A lower bound from overlapping impurity models for an acyclic C₁₃H₁₅ radical in the Hubbard model

The molecule is C₁₃H₁₅, with the SMILES [CH2]C(=C)C=CC(=C)C=C(C=C)C=C. Its 13 carbons, numbered in that order, have one π orbital each, and the 12 bonds are 1–2–3, 4–5–6–7, 8–9–10–11, 12–13, 2–4, 6–8 and 9–12. The Hamiltonian is H = −t Σ hᵢⱼ + U Σ nᵢ↑nᵢ↓, where hᵢⱼ = Σσ (c†ᵢσ cⱼσ + h.c.) hops along a bond. Here t = 1 and U = 1.5, so energies are in units of t.

We bound E₀, the lowest energy of this finite lattice model with 13 π electrons, by writing H as small impurity models plus free electrons.

Bounds are rounded outwards (lower ones down, upper ones up, after a tiny safety margin that can shift even round values). Gaps and their percentages come from the printed numbers.

The Hückel levels are ±2.136, ±1.879, ±1.532, ±1, ±0.662, ±0.347 and 0, so 13 free electrons leave an open shell, with one in the orbital at 0. The best determinant found gives −10.490 and a matrix-product state of bond dimension 320 gives E₀ ≤ −11.069. The difference, 0.579, serves as the correlation energy.

Let P be the spin-summed density matrix of free electrons at a temperature τ. For τ = 0.3, the best of seven tried for single atoms, the chemical potential is 0.00 and the occupations, each rounded from its full value, are over 1.99 (×2), 1.99, 1.93, 1.80, 1.52, 1.00, 0.48, 0.20, 0.07, 0.01 and under 0.01 (×2). In P, atom i is tied to just one other orbital, its bath fᵢ ∝ Σ Pᵢⱼcⱼ over j ≠ i. Since 1.5n↑n↓ = 0.75(n − 1)² + 0.75(n − 1), we take from H, for each atom, the two-orbital piece 0.75(nᵢ − 1)² − vΣσ(c†ᵢσfᵢσ + h.c.), with fᵢ normalized. What remains has no interaction, and the lowest energies of all the parts add up to a lower bound, although the fᵢ overlap. A piece's lowest energy is 0.375 − √(0.140625 + 4v²). Below, fᵢ is row i of 100P, rounded and without its smallest entries, for the first of the equivalent atoms; v is tuned; and the slack is the piece's mean in the symmetry-averaged trial state less its bound.

atoms | fᵢ ∝ | v | energy ≥ | slack
1, 3 | 61c₂ − 17c₅ + 6c₇ + 4c₈ | 0.16 | −0.1180 | 0.091
2 | 61c₁ + 61c₃ + 44c₄ − 7c₆ | 0.85 | −1.3659 | 0.043
4 | 72c₅ + 44c₂ − 19c₇ − 13c₈ + 3c₁₀ + 3c₁₂ | 0.34 | −0.4016 | 0.044
5 | 72c₄ + 47c₆ − 17c₁ − 17c₃ − 9c₉ + 4c₁₁ + 4c₁₃ | 0.49 | −0.6743 | 0.033
6 | 66c₇ + 51c₈ + 47c₅ − 8c₁₀ − 8c₁₂ − 7c₂ | 0.58 | −0.8442 | 0.044
7 | 66c₆ − 19c₄ − 15c₉ + 7c₁₁ + 7c₁₃ + 6c₁ + 6c₃ | 0.16 | −0.1180 | 0.077
8 | 59c₉ + 51c₆ − 19c₁₁ − 19c₁₃ − 13c₄ + 4c₁ + 4c₃ | 0.25 | −0.2501 | 0.070
9 | 59c₈ + 48c₁₀ + 48c₁₂ − 15c₇ − 9c₅ | 0.39 | −0.4905 | 0.061
10, 12 | 80c₁₁ + 48c₉ − 13c₁₃ − 8c₆ + 3c₄ | 0.61 | −0.9014 | 0.025
11, 13 | 80c₁₀ − 19c₈ − 13c₁₂ + 7c₇ + 4c₅ | 0.29 | −0.3157 | 0.035

The 13 pieces add up to at least −6.8148. H's one-body matrix less theirs has eigenvalues e = ±1.1873, ±0.7952, ±0.4823, ±0.0777, ±0.0033, ±0.0021 and 0, and the remainder is Σ e(n − 1) over those orbitals. With 13 electrons Σ e(n − 1) is at least −5.096, so E₀ ≥ −5.096 − 6.8148 = −11.9108. The 13 pieces' slacks add up to 0.674, which is 80% of the 0.8418 between this and the upper bound.

With P unrounded, τ sets how far the baths reach. A piece can also be a bond with its baths (orthogonalized to it and each other), any one-body terms and tuned shares of U. Each bound is found and verified in about 0.1 s for atoms and 0.8 s for bonds, and gaps are shares of the correlation energy.

τ | neighbours' share of Σ Pᵢⱼ², i ≠ j | E₀ ≥ from 13 atoms | gap | E₀ ≥ from 12 bonds | gap
0.1 | 87% | −12.124 | 182% | −11.277 | 36%
0.2 | 91% | −11.962 | 154% | −11.304 | 41%
0.3 | 94% | −11.896 | 143% | −11.312 | 42%
0.5 | 97% | −11.987 | 159% | −11.288 | 38%
0.7 | 99% | −12.147 | 186% | −11.278 | 36%
1 | 99.5% | −12.314 | 215% | −11.309 | 41%
2 | >99.9% | −12.488 | 245% | −11.387 | 55%

At τ = 0.1, the 14 connected triples with their baths (up to six orbitals, 22 s) give E₀ ≥ −11.130, a gap of 11%. Without baths, the bounds and gaps are −15.114 (699%) for atoms, −13.508 (421%) for bonds, −12.276 (208%) for triples and −11.521 (78%) for connected sets of four. At best, −11.130 ≤ E₀ ≤ −11.069. At other U, the best of those temperatures give:

U | best determinant | E₀ ≤ | τ | E₀ ≥ from atoms | gap | τ | E₀ ≥ from bonds | gap
0.5 | −13.554 | −13.623 | 0.1 | −13.842 | 317% | 0.1 | −13.661 | 55%
1 | −12.007 | −12.276 | 0.2 | −12.802 | 196% | 0.1 | −12.384 | 40%
2 | −9.122 | −9.996 | 0.5 | −11.125 | 129% | 0.7 | −10.274 | 32%
4 | −5.566 | −6.864 | 1 | −8.586 | 133% | 1 | −7.280 | 32%
8 | −2.945 | −3.936 | 2 | −5.457 | 153% | 2 | −4.290 | 36%